Lehmann's bounds on three ¹A₁ levels of two electrons on three charges 3/4 (isosceles triangle with apex angle 90°, R = 2 bohr)

Two electrons move in the continuum around fixed point charges: X(1) and X(3) are each a distance R from X(2), at an angle of 90°, where R = 2. In atomic units Ĥ = h₁ + h₂ + 1/r₁₂, with h = −∇²/2 − (3/4)/r_X(1) − (3/4)/r_X(2) − (3/4)/r_X(3). Energies omit the Coulomb energy among the centres, 2·(9/16)/2 + (9/16)/2.828 ≈ 0.761. The point group is C2v, with X(1) at (0, 1.41, −0.47), X(2) at (0, 0, 0.94) and X(3) at (0, −1.41, −0.47). In the sector ¹A₁ (totally symmetric), the levels are E₀ ≤ E₁ ≤ …, with each multiplet counted once. Enclose the lowest few together.

Energy bounds are rounded outwards (lower ones and ρ down, upper ones up), and certified gaps are rounded up. Heights above E₀ and their percentages come from the printed bounds.

The states of h below −0.118 are counted by the eigenvalues above 1 of its Birman–Schwinger kernel. Expanding that in 1518 Sturmians, with a bound on the rest, shows that eigenvalue number 31 is at most 0.957, so there are only 30: 13×a₁ + 7×b₂ + 7×b₁ + 3×a₂. Gaussian orbitals |i⟩ approximate those, and 5×a₁ + 2×b₂ + a₂ + 2×b₁ more allow for correlation. Bounds on their residuals prove h ≥ Σ eᵢ|i⟩⟨i| − 0.118(1 − P), where P projects on all 40. These are the main ones used below, with their radius about the centre of charge, their mean inverse distance from each kind of centre (which shows where they sit) and their e:

orbital | √⟨r²⟩ | ⟨1/r_X(1)⟩ | ⟨1/r_X(2)⟩ | e
1a₁ | 1.73 | 0.62 | 0.79 | −1.0763
1b₂ | 2.47 | 0.64 | 0.45 | −0.6901
2a₁ | 2.71 | 0.44 | 0.59 | −0.5809
3a₁ | 4.5 | 0.28 | 0.33 | −0.3988
4a₁ | 4.6 | 0.30 | 0.27 | −0.3098
5a₁ | 5.4 | 0.22 | 0.24 | −0.2665
6a₁ | 6.3 | 0.21 | 0.24 | −0.2592

Without repulsion a configuration has its bare energy, the sum of its e. A state with an electron outside P is only known to lie above −1.0763 − 0.118 = −1.1943, a ceiling on every bound from these orbitals. Bazley's projection restores part of the repulsion: by Cauchy–Schwarz, 1/r₁₂ is at least the operator that is (Q r₁₂ Q)⁻¹ on a set Q of configurations and 0 elsewhere, so that replacement lowers every level.

Alone in Q, a configuration is lifted by 1/⟨r₁₂⟩, which is less than its true ⟨1/r₁₂⟩, while the others stay at their bare energies. The lowest few are:

sector | configuration | bare | ⟨r₁₂⟩ | bare + 1/⟨r₁₂⟩ | ⟨1/r₁₂⟩
¹A₁ | (1a₁)² | −1.0763 − 1.0763 = −2.1526 | 2.220 | −1.70 | 0.587
¹A₁ | 1a₁ 2a₁ | −1.0763 − 0.5809 = −1.6572 | 2.622 | −1.28 | 0.518
¹A₁ | 1a₁ 3a₁ | −1.0763 − 0.3988 = −1.4751 | 4.402 | −1.25 | 0.316
¹A₁ | 1a₁ 4a₁ | −1.0763 − 0.3098 = −1.3861 | 4.564 | −1.17 | 0.284
¹A₁ | (1b₂)² | −0.6901 − 0.6901 = −1.3802 | 3.123 | −1.06 | 0.452
¹A₁ | 1a₁ 5a₁ | −1.0763 − 0.2665 = −1.3428 | 5.307 | −1.15 | 0.232
¹A₁ | 1a₁ 6a₁ | −1.0763 − 0.2592 = −1.3355 | 6.081 | −1.17 | 0.219

That projection supplies a ρ ≤ Eₙ. Take the lowest n Ritz functions ψ of K correlated Gaussians, with upper bounds λ and residuals r = (Ĥ − λ)ψ. If their matrix of (Ĥ − x)(Ĥ − ρ) has k negative eigenvalues, then at least k levels lie between x and ρ, so Eₙ₋ₖ > x. That is Lehmann's bound. Even with half its kinetic energy, h is certified to stay above −1.42. So with T the electrons' kinetic energy and any s > 0, Ĥ + c ≥ (T + s)/2 for c = 2.84 + s/2. Dividing the product by Ĥ + c gives a weighted bound, in which (ρ + c)μ takes the place of ‖r‖² when x is near λ, for a certified μ ≥ 2⟨r|(T + s)⁻¹|r⟩. For comparison, "one by one" estimates the gap from applying that to single functions from the top down, each taking as its ρ the better of the result for the level above and Bazley's bound on it.

¹A₁ has 18·19/2 (a₁⊗a₁) + 9·10/2 (b₂⊗b₂) + 9·10/2 (b₁⊗b₁) + 4·5/2 (a₂⊗a₂) = 271 configurations. With Q made from the lowest orbitals:

orbitals | size of Q | E₀ ≥ | E₁ ≥ | E₂ ≥ | E₃ ≥
1 | 1 | −1.7021 | −1.6572 | −1.4751 | −1.3861
2 | 2 | −1.6959 | −1.6572 | −1.4751 | −1.3861
3 | 4 | −1.6915 | −1.4751 | −1.3861 | −1.3428
4 | 5 | −1.6896 | −1.4751 | −1.3861 | −1.3428
6 | 12 | −1.6829 | −1.3428 | −1.3355 | −1.2812
9 | 18 | −1.6820 | −1.3428 | −1.3355 | −1.2812
13 | 34 | −1.6805 | −1.2812 | −1.2772 | −1.2466
30 | 153 | −1.6774 | −1.2760 | −1.2346 | ceiling
35 | 202 | −1.6746 | −1.2720 | −1.2341 | ceiling
40 | 271 | −1.6612 | −1.2685 | −1.2300 | ceiling

Take n = 3, ρ = −1.195, s = 0.5 and c = 3.09. In brackets is each Ritz value's gap to its weighted lower bound, with both rounded outwards:

K | λ₀ | λ₁ | λ₂ | seconds
12 | −1.636 (0.887) | −1.240 (0.848) | −1.209 (0.525) | 0.3
24 | −1.644 (0.049) | −1.256 (0.353) | −1.2224 (0.3016) | 0.7
48 | −1.6473 (0.0064) | −1.2607 (0.0626) | −1.2252 (0.0772) | 1.8
96 | −1.6477 (0.0012) | −1.2615 (0.0121) | −1.2257 (0.0133) | 5.4
192 | −1.64786 (0.00014) | −1.2616 (0.0016) | −1.2258 (0.0023) | 21
384 | −1.647874 (0.000016) | −1.26166 (0.00024) | −1.22587 (0.00031) | 93

At K = 384, the certified gaps compare with the estimates from the matrix's diagonal alone:

level | ‖r‖²/(ρ − λ) | unweighted gap | μ(ρ + c)/(ρ − λ) | weighted gap | one by one
E₀ | 0.00648/0.452874 ≈ 0.014 | 0.015 | 3.39×10⁻⁶·1.895/0.452874 ≈ 1.4×10⁻⁵ | 0.000016 | 1.6×10⁻⁵
E₁ | 0.00755/0.06666 ≈ 0.11 | 0.20 | 7.89×10⁻⁶·1.895/0.06666 ≈ 0.00022 | 0.00024 | 0.00041
E₂ | 0.00699/0.03087 ≈ 0.23 | 0.15 | 4.81×10⁻⁶·1.895/0.03087 ≈ 0.00030 | 0.00031 | 0.00030

level | leading configurations (uncertified) | best enclosure | height above E₀
E₀ | (1a₁)² 91% | [−1.647890, −1.647874] | —
E₁ | 1a₁ 2a₁ 64%, 1a₁ 6a₁ 23% | [−1.26190, −1.26166] | [0.385974, 0.386230] (±0.033%)
E₂ | 1a₁ 3a₁ 64%, 1a₁ 7a₁ 30% | [−1.22618, −1.22587] | [0.421694, 0.422020] (±0.039%)